Critical couplings of the well e^(−r) − e^(−2r), from Birman–Schwinger traces

In the continuum in three dimensions, H = −∇² − g v(r) (ħ = 1, mass ½), with v(r) = e^(−r) − e^(−2r). Bound states with ℓ = 0 appear at couplings g₁ < g₂ < …. Bound the first two from the sums Tₙ = Σⱼ gⱼ⁻ⁿ, then repeat for v multiplied by e^(−r) and for v multiplied by r.

Bounds are rounded outwards (lower ones down, upper ones up). Percentages come from the printed numbers.

At zero energy the reduced radial function obeys f″ = −g v f. Starting from f(∞) = 1, it is regular when the Jost function D(g) = f(0) vanishes. In f = Σ(−g)ⁿfₙ, with f₀ = 1, each fₙ₊₁ is v fₙ integrated twice from infinity. With D = Σ(−g)ⁿdₙ:

v f₀ = e^(−r) − e^(−2r)
f₁ = e^(−r) − e^(−2r)/4
d₁ = 1 − 1/4 = 3/4 = 0.75
v f₁ = e^(−2r) − 5e^(−3r)/4 + e^(−4r)/4
f₂ = e^(−2r)/4 − 5e^(−3r)/36 + e^(−4r)/64
d₂ = 1/4 − 5/36 + 1/64 = 73/576 ≈ 0.1267361
v f₂ = e^(−3r)/4 − 7e^(−4r)/18 + 89e^(−5r)/576 − e^(−6r)/64
f₃ = e^(−3r)/36 − 7e^(−4r)/288 + 89e^(−5r)/14400 − e^(−6r)/2304
d₃ = 1/36 − 7/288 + 89/14400 − 1/2304 = 59/6400 = 0.00921875
v f₃ = e^(−4r)/36 − 5e^(−5r)/96 + 439e^(−6r)/14400 − 127e^(−7r)/19200 + e^(−8r)/2304
f₄ = e^(−4r)/576 − e^(−5r)/480 + 439e^(−6r)/518400 − 127e^(−7r)/940800 + e^(−8r)/147456
d₄ = 1/576 − 1/480 + 439/518400 − 127/940800 + 1/147456 = 603793/1625702400 ≈ 0.0003714044
d₅ ≈ 9.489556×10⁻⁶

Decimals are shown rounded, and later steps use unrounded values. D is the determinant Π(1 − g/gⱼ) of a positive kernel, so T₁ = d₁, T₂ = d₁T₁ − 2d₂, and so on by Newton's identities:

T₂ = 9/16 − 73/288 = 89/288 ≈ 0.3090278
T₃ = 89/384 − 73/768 + 177/6400 = 263/1600 = 0.164375
T₄ = 789/6400 − 6497/165888 + 177/25600 − 603793/406425600 = 7278653/81285120 ≈ 0.08954472
T₅ ≈ 0.04894403

Positivity means Tₙ^(−1/n) < g₁ < Tₙ₋₁/Tₙ. By Bonferroni's inequalities, the first zero of D cut off at order n is a lower bound for odd n and an upper one for even n. A validated node count gives 1.8283967 < g₁ < 1.8283968, and brackets give each printed bound's relative error, from the middle of that interval.

n | Tₙ^(−1/n) | Tₙ₋₁/Tₙ | zero at order n
1 | 1.33 (27%) | none | 1.33 (27%)
2 | 1.798 (1.7%) | 2.43 (33%) | 2.03 (11%)
3 | 1.8255 (0.16%) | 1.881 (2.9%) | 1.817 (0.62%)
4 | 1.82805 (0.019%) | 1.8357 (0.40%) | 1.82891 (0.028%)
5 | 1.828353 (0.0024%) | 1.8296 (0.066%) | 1.828380 (0.00092%)

Four traces also define a 2×2 Ritz problem, (T₁ − gT₂)(T₃ − gT₄) = (T₂ − gT₃)², or g² − 25.06971g + 42.56874 = 0. Its roots G₁ ≈ 1.83187 and G₂ ≈ 23.238 give g₁ ≤ 1.8319, 2.1 times closer than T₃/T₄, and g₂ ≤ 23.3. Taking G₂⁻⁴ ≈ 3.43×10⁻⁶ out of T₄ raises that trace's bound from 1.828058 to g₁ ≥ 1.828075, which removes 5.0% of its error. Taking G₁⁻² ≈ 0.29800 out of T₂ gives g₂ ≥ 9.5, which is 15% below the node count's g₂ ≈ 11.152.

For v multiplied by e^(−r):
v f₀ = e^(−2r) − e^(−3r)
f₁ = e^(−2r)/4 − e^(−3r)/9
d₁ = 1/4 − 1/9 = 5/36 ≈ 0.1388889
v f₁ = e^(−4r)/4 − 13e^(−5r)/36 + e^(−6r)/9
f₂ = e^(−4r)/64 − 13e^(−5r)/900 + e^(−6r)/324
d₂ = 1/64 − 13/900 + 1/324 = 553/129600 ≈ 0.004266975
v f₂ = e^(−6r)/64 − 433e^(−7r)/14400 + 71e^(−8r)/4050 − e^(−9r)/324
f₃ = e^(−6r)/2304 − 433e^(−7r)/705600 + 71e^(−8r)/259200 − e^(−9r)/26244
d₃ = 1/2304 − 433/705600 + 71/259200 − 1/26244 = 23119/411505920 ≈ 0.00005618145
d₄ ≈ 4.089620×10⁻⁷
T₂ = 25/1296 − 553/64800 = 697/64800 ≈ 0.01075617
T₃ = 697/466560 − 553/933120 + 23119/137168640 = 73373/68584320 ≈ 0.001069822
T₄ ≈ 0.0001485864 − 0.00004589632 + 7.802979×10⁻⁶ − 1.635848×10⁻⁶ ≈ 0.0001088572
Then g² − 136.9798g + 1247.395 = 0, so 9.7901 ≤ g₁ ≤ 9.809 and, from T₂, 52.5 ≤ g₂ ≤ 127.2.

For v multiplied by r:
v f₀ = r e^(−r) − r e^(−2r)
f₁ = (2 + r)e^(−r) − (1/4 + r/4)e^(−2r)
d₁ = 2 − 1/4 = 7/4 = 1.75
v f₁ = (2r + r²)e^(−2r) − (9r/4 + 5r²/4)e^(−3r) + (r/4 + r²/4)e^(−4r)
f₂ = (7/8 + r + r²/4)e^(−2r) − (7/27 + 47r/108 + 5r²/36)e^(−3r) + (7/512 + r/32 + r²/64)e^(−4r)
d₂ = 7/8 − 7/27 + 7/512 = 8701/13824 ≈ 0.6294126
v f₂ = (7r/8 + r² + r³/4)e^(−3r) − (245r/216 + 155r²/108 + 7r³/18)e^(−4r) + (3773r/13824 + 403r²/864 + 89r³/576)e^(−5r) − (7r/512 + r²/32 + r³/64)e^(−6r)
f₃ = (53/324 + 65r/216 + r²/6 + r³/36)e^(−3r) − (1081/13824 + 433r/2304 + 109r²/864 + 7r³/288)e^(−4r) + (216677/21600000 + 261733r/8640000 + 88r²/3375 + 89r³/14400)e^(−5r) − (53/165888 + 65r/55296 + r²/768 + r³/2304)e^(−6r)
d₃ = 53/324 − 1081/13824 + 216677/21600000 − 53/165888 ≈ 0.09509476
d₄ ≈ 0.007869294
T₂ = 49/16 − 8701/6912 = 12467/6912 ≈ 1.803675
T₃ = 87269/27648 − 60907/55296 + 49297123/172800000 ≈ 2.340243
T₄ ≈ 4.095425 − 1.135256 + 0.1664158 − 0.03147718 ≈ 3.095108
Then g² − 11.29536g + 7.957785 = 0, so 0.753934 ≤ g₁ ≤ 0.75499 and, from T₂, 4.50 ≤ g₂ ≤ 10.55.

In these two cases node counts give g₁ ≈ 9.7917 and 0.754015, and g₂ ≈ 61.373 and 5.2109, so g₂/g₁ goes from 6.10 to 6.27 and 6.91. Bargmann's 1/T₁ now falls short of g₁ by 26% and 24%, and T₂^(−1/2) by 1.5% and 1.2%.